TM gap above band 2 of a centred rectangular photonic crystal of round rods, with plane group cm

Light in the plane of an infinite crystal obeys −∇²E = (2πν)² εE, for the field perpendicular to the plane, where ν is 1 over the vacuum wavelength. The cell is spanned by perpendicular vectors of lengths 1 and 0.8, with the extra translation (1/2, 1/2). With centres in fractional coordinates, ε = 16 in discs of radius 0.09 centred at (1/4, 1/4) and (1/4, 3/4); ε = 16 in a disc of radius 0.04 centred at (0, 0.6); and ε = 1 elsewhere. Bound max ν₂(k) and min ν₃(k) over the Brillouin zone.

Bounds, including that on |k|, are rounded outwards (lower ones down, upper ones up). So are the percentages that bound gap/midgap, which come from the printed bounds on ν.

Wave vectors are listed in the reciprocal basis, so exp(2πi G·r) is periodic for integers G = (h, j) with h + j even, and |G|² = h² + 1.5625j². The discs fill f = 4×π×0.09²/0.8 ≈ 0.1272 and 2×π×0.04²/0.8 ≈ 0.01257 of the cell. So ε has mean 3.097 and Fourier coefficients 15 × Σ f F S, where F = 2J₁(x)/x at x = 2π|G| × radius, and S is the mean of exp(−2πi G·r) over the centres. These are the first few, with each entry calculated from unrounded values:

G | G² | x | F | S | coefficient
(1, 1) | 2.5625 | 0.91, 0.40 | 0.901, 0.980 | 0, −0.809 + 0.588i | −0.149 + 0.109i
(2, 0) | 4 | 1.13, 0.50 | 0.848, 0.969 | −1, 1 | −1.437
(0, 2) | 6.25 | 1.41, 0.63 | 0.770, 0.951 | −1, 0.309 − 0.951i | −1.414 − 0.171i
(2, 2) | 10.25 | 1.81, 0.80 | 0.643, 0.921 | 1, 0.309 − 0.951i | 1.280 − 0.165i
(3, 1) | 10.5625 | 1.84, 0.82 | 0.633, 0.919 | 0, −0.809 + 0.588i | −0.140 + 0.102i
(1, 3) | 15.0625 | 2.19, 0.98 | 0.507, 0.886 | 0, 0.309 + 0.951i | 0.052 + 0.159i
(4, 0) | 16 | 2.26, 1.01 | 0.483, 0.879 | 1, 1 | 1.088

Write [g] for a function's matrix in the kept plane waves. Ritz's method, with [ε], gives upper bounds. By Cauchy–Schwarz, multiplication by a positive g is at least the operator that is [1/g]⁻¹ on those waves and 0 on the rest. Apply that to g = c − ε, with a constant c > 16. The omitted waves then decouple and see ε = c. So replacing [ε] by c − [1/g]⁻¹ gives lower bounds, so long as each omitted wave has |k + G|² ≥ cν².

For example, at k = (1/2, 1/2) keep the two waves with |k + G|² = 41/64, the next having 169/64. The better standing wave puts 0.1398 + 0.0123 of its square in the discs, so ν₁² ≤ (41/64)/(0.1521×16 + 0.8479×1), or ν₁ ≤ 0.442. For ν = 0.327, c ≈ 24.70, and the replacement's larger eigenvalue is c − 1/(0.1521×0.11494 + 0.8479×0.042194) ≈ 5.924, at most |k|²/ν² ≈ 5.991. So ν₁ ≥ 0.327 there.

Symmetry and time reversal leave 1/4 of the zone, a quadrilateral with corners Γ = (0, 0), (1, 0), (1, 9/50) and (0, 41/50). There |k| ≤ 1.025, so c = (least omitted |G| − 1.025)²/0.92², rounded down, serves up to ν = 0.92. Where a coarse search puts the edges:

waves | next G² | c | ν₂ at Γ | ν₃ at (1, 0) | time
17 | 15.0625 | 9.63 | ≤ 0.569, no lower bound | ≤ 0.735, no lower bound | 6 ms
41 | 36 | 29.2 | [0.532, 0.553] | [0.639, 0.716] | 11 ms
131 | 104 | 99.4 | [0.5486, 0.5514] | [0.6964, 0.7036] | 75 ms
349 | 281 | 292 | [0.55061, 0.55114] | [0.7011, 0.7027] | 1.2 s

With 349 waves, the symmetry points and corners have:

k | vacuum ν² | ν₂ | ν₃
Γ | 0, 41/16 (×4) | [0.550, 0.552] | [0.860, 0.863]
(1/2, 1/2) | 0.64 (×2), 2.64 (×2) | [0.414, 0.415] | [0.808, 0.811]
(1, 0) | 1 (×2), 25/16 (×2) | [0.509, 0.510] | [0.701, 0.703]
(1, 9/50) | 1.05 (×3) | [0.481, 0.482] | [0.715, 0.718]

The quadratic form is convex in k. So on a triangle, the top Ritz value in the centre's two lowest states is greatest at a corner, and bounds ν₂ from above. Five triangles give ν₂ ≤ 0.6083:

corners | its ν there
Γ, (1/2, 9/100), (1/2, 1/2) | 0.6001, 0.5321, 0.4757
Γ, (1/2, 1/2), (0, 41/100) | 0.5995, 0.4774, 0.5161
Γ, (1, 0), (1, 9/50) | 0.6083, 0.5181, 0.5082
(0, 41/100), (1/2, 1/2), (0, 41/50) | 0.5298, 0.4458, 0.5100
(1/2, 9/100), (1, 9/50), (1/2, 1/2) | 0.5519, 0.4975, 0.4310

For ν₃, take the lower-bound form, replace it by its tangent in k at the centre, and add a large penalty, of rank two, on its own two lowest states there. The least eigenvalue is then at most ν₃², and concave in k, so it's least at a corner. Five triangles give ν₃ ≥ 0.6365:

corners | its ν there
Γ, (1/2, 9/100), (1/2, 1/2) | 0.8318, 0.7854, 0.7641
Γ, (1/2, 1/2), (0, 41/100) | 0.8343, 0.7586, 0.7991
Γ, (1, 0), (1, 9/50) | 0.7730, 0.6365, 0.6461
(0, 41/100), (1/2, 1/2), (0, 41/50) | 0.7898, 0.7801, 0.6745
(1/2, 9/100), (1, 9/50), (1/2, 1/2) | 0.7740, 0.6555, 0.7873

Now bisect the worst cell repeatedly, each half keeping its parent's bound if that is better.

triangles | max ν₂ ≤ | min ν₃ ≥ | gap/midgap ≥ | time
2 + 2 | 0.6423 | 0.5160 | not proved | 0.6 s
5 + 5 | 0.6083 | 0.6365 | 4.5% | 1.9 s
20 + 20 | 0.5538 | 0.6947 | 22.5% | 7.9 s
80 + 80 | 0.5512 | 0.7011 | 23.9% | 33 s

So 0.5512 < ν < 0.7011 has no TM mode. Conversely ν₂ ≥ 0.55061 at Γ and ν₃ ≤ 0.7027 at (1, 0), which encloses both edges and limits the ratio to 24.3%. Before rounding, the cutoff's uncertainty in those two levels makes up nearly all of the enclosures' combined width. Those two Ritz states hold 96% and 64% of their electric energy where ε = 16.

TE modes fill this gap: band 1 runs from 0 at Γ to above 0.806 at (1, 9/50).

With 143 waves and other sizes:

radius | max ν₂ | min ν₃
0.075, 0.025 | [0.606, 0.613] | [0.829, 0.841]
0.085, 0.035 | [0.565, 0.570] | [0.737, 0.748]
0.095, 0.045 | [0.532, 0.536] | [0.654, 0.663]
0.105, 0.055 | [0.505, 0.508] | [0.585, 0.592]

Raising ε anywhere lowers every frequency, so 0.57 < ν < 0.654 stays free of TM modes even if each radius errs independently by up to 0.005.